Moment hierarchy for the transverse-field Ising ferromagnet on the bilayer square lattice, J = (−1, −0.8), h = 3.5

Spins 1/2 with Pauli matrices X, Y, Z sit on the infinite bilayer square lattice. Its 2D cell has two sites (A1, A2), and A1(1,0) is A1 shifted by (1,0) cells. Each cell's five bonds form two symmetry classes:
class 1, J₁ = −1: A1–A1(1,0), A1–A1(0,1), A2–A2(1,0), A2–A2(0,1) (in a layer, making separate nets)
class 2, J₂ = −0.8: A1–A2 (rungs, making dimers)
H = Σ J ZᵢZⱼ − h Σ Xᵢ counts each bond once, with h = 3.5. Bound the ground-state energy per site, e.

Bounds and proved ranges are rounded outwards (lower ends down, upper ends up). Gaps and percentages come from the printed numbers.

Let z₁, z₂ be the means of ⟨ZZ⟩ over each class and x that of ⟨X⟩ over the sites. Then e = −2z₁ − 0.4 z₂ − 3.5 x. A site's X term anticommutes with its half of its bonds, of norm 2.4. Their squares add, so e ≥ −√(3.5² + 2.4²) ≥ −4.2439.

Any state bounds e from above. These repeat a unit along the given cell vectors, perhaps with commuting or disjoint gates on top, so that interval arithmetic can evaluate them on the infinite lattice.
optimized unit | repeated by | e ≤
two unentangled spins | (1,0) (0,1) | −3.6760
two spins with 5 commuting gates exp(−iθSᶻSᶻ), one a bond, in local axes | (1,0) (0,1) | −3.7132
one 16-site cluster | (2,−2) (1,3) | −3.7061
one 16-site cluster joined by four 4-site gates | (2,2) (2,−2) | −3.7243

The matrix ⟨P†Q⟩ over any list of operators is positive semidefinite in every state. A ground state averaged over symmetries keeps its energy, so entries can be equated under translations and 16 point operations, and many vanish or coincide by spin symmetries and time reversal. Optimizing over the remaining entries, or moments, is a semidefinite program, whose dual certificate is verified in interval arithmetic. The list is centred on A1, with 1 included, and reach is the sum of an operator's sites' distances from the centre, in bonds. For example, with A1, A1(1,0), A2, A1(−1,0) as sites 0 to 3, the matrix's real part includes
P \ Q | Z₀ | Z₁ | Z₂ | Z₃ | iY₀
Z₀ | 1 | z₁ | z₂ | z₁ | x
Z₁ | z₁ | 1 | ⟨Z₁Z₂⟩ | ⟨Z₁Z₃⟩ | 0
Z₂ | z₂ | ⟨Z₁Z₂⟩ | 1 | ⟨Z₁Z₂⟩ | 0
Z₃ | z₁ | ⟨Z₁Z₃⟩ | ⟨Z₁Z₂⟩ | 1 | 0
iY₀ | x | 0 | 0 | 0 | 1

rung | operators added (how many) | moments | e ≥ | relative gap to −3.7243 | uncertified z₁, z₂, x | seconds
1 | X, Y, Z to reach 1 (18); H's own bond strings to reach 1 (5) | 20 | −3.8771 | 4.1% | 0.46, 0.44, 0.80 | <0.1
2 | X, Y, Z to reach 3 (114); H's own bond strings to reach 5 (65) | 195 | −3.7720 | 1.3% | 0.43, 0.42, 0.78 | 0.1
3 | other Pauli strings on bonds to reach 1 (40) | 370 | −3.7516 | 0.73% | 0.40, 0.39, 0.80 | 0.2
4 | products of spins two steps apart to reach 2 (198) | 1224 | −3.7444 | 0.54% | 0.39, 0.38, 0.80 | 2
5 | X, Y, Z to reach 6 (438); H's own bond strings to reach 7 (125); other Pauli strings on bonds to reach 3 (200) | 3713 | −3.7347 | 0.28% | 0.39, 0.38, 0.80 | 25
Three-spin products live on connected triples.

Starting from rung 4's −3.7444, each group of operators is either dropped or extended by one shell, and the extensions' gains were used to choose rung 5:
operators | e ≥ if dropped | next reach (how many) | moments | e ≥ if extended
X, Y, Z | −3.7604 | 4 (198) | 1575 | −3.7395
H's own bond strings | −3.7451 | 7 (125) | 1546 | −3.7443
other Pauli strings on bonds | −3.7493 | 3 (200) | 2064 | −3.7416
products of spins two steps apart | −3.7516 | not run | – | –
three-spin products | absent | 2 (270) | 2307 | −3.7422
Dropping X, Y, Z costs most, 0.016 or 80% of that rung's gap. Of the extensions that were run, that of X, Y, Z gains most, 0.0049 or 24% of that rung's gap.

Rung 5 raises the −4.2439 found by hand to −3.7347, with a separate certificate that isn't printed. So −3.7347 ≤ e ≤ −3.7243, which is 0.0483 to 0.0587 below the unentangled state's −3.6760. Quantum Monte Carlo on 968 sites at temperature 1/10 gives an uncertified −3.7263 ± 0.0011. Minimizing and maximizing a mean under rung 4 and e ≤ −3.7243 bounds it too.
symmetry-averaged mean | rung 5, uncertified | best trial state | proved range
z₁ | 0.395 | 0.404 | 0.242 to 0.533
z₂ | 0.384 | 0.393 | 0.203 to 0.535
x | 0.798 | 0.788 | 0.700 to 0.900
ZZ on A1–A1(1,1) (2 steps) | 0.347 | not run | 0.168 to 0.507
ZZ on A1–A2(1,0) (2 steps) | 0.345 | not run | 0.160 to 0.506
ZZ on A1–A2(1,1) (3 steps) | 0.334 | not run | 0.142 to 0.504
ZZ on A1–A1(2,1) (3 steps) | 0.328 | not run | not run
ZZ on A1–A2(2,1) (4 steps) | 0.325 | not run | not run

At other values of h, rung 4 and a state with commuting gates, its repeating unit and angles chosen afresh for each row, give these bounds, beside the rung's uncertified means:
h | e ≥ | e ≤ | relative gap | z₁ | z₂ | x | ZZ on A1–A1(1,1)
0.5 | −2.4261 | −2.4260 | 0.0041% | 0.99 | 0.99 | 0.10 | 0.99
1.5 | −2.6370 | −2.6358 | 0.046% | 0.90 | 0.90 | 0.32 | 0.90
2.5 | −3.0699 | −3.0622 | 0.25% | 0.71 | 0.70 | 0.55 | 0.69
4.5 | −4.6433 | −4.6078 | 0.77% | 0.15 | 0.13 | 0.96 | 0.07
5.5 | −5.6115 | −5.6029 | 0.15% | 0.10 | 0.09 | 0.98 | 0.03
7.5 | −7.5794 | −7.5763 | 0.041% | 0.07 | 0.06 | 0.99 | 0.01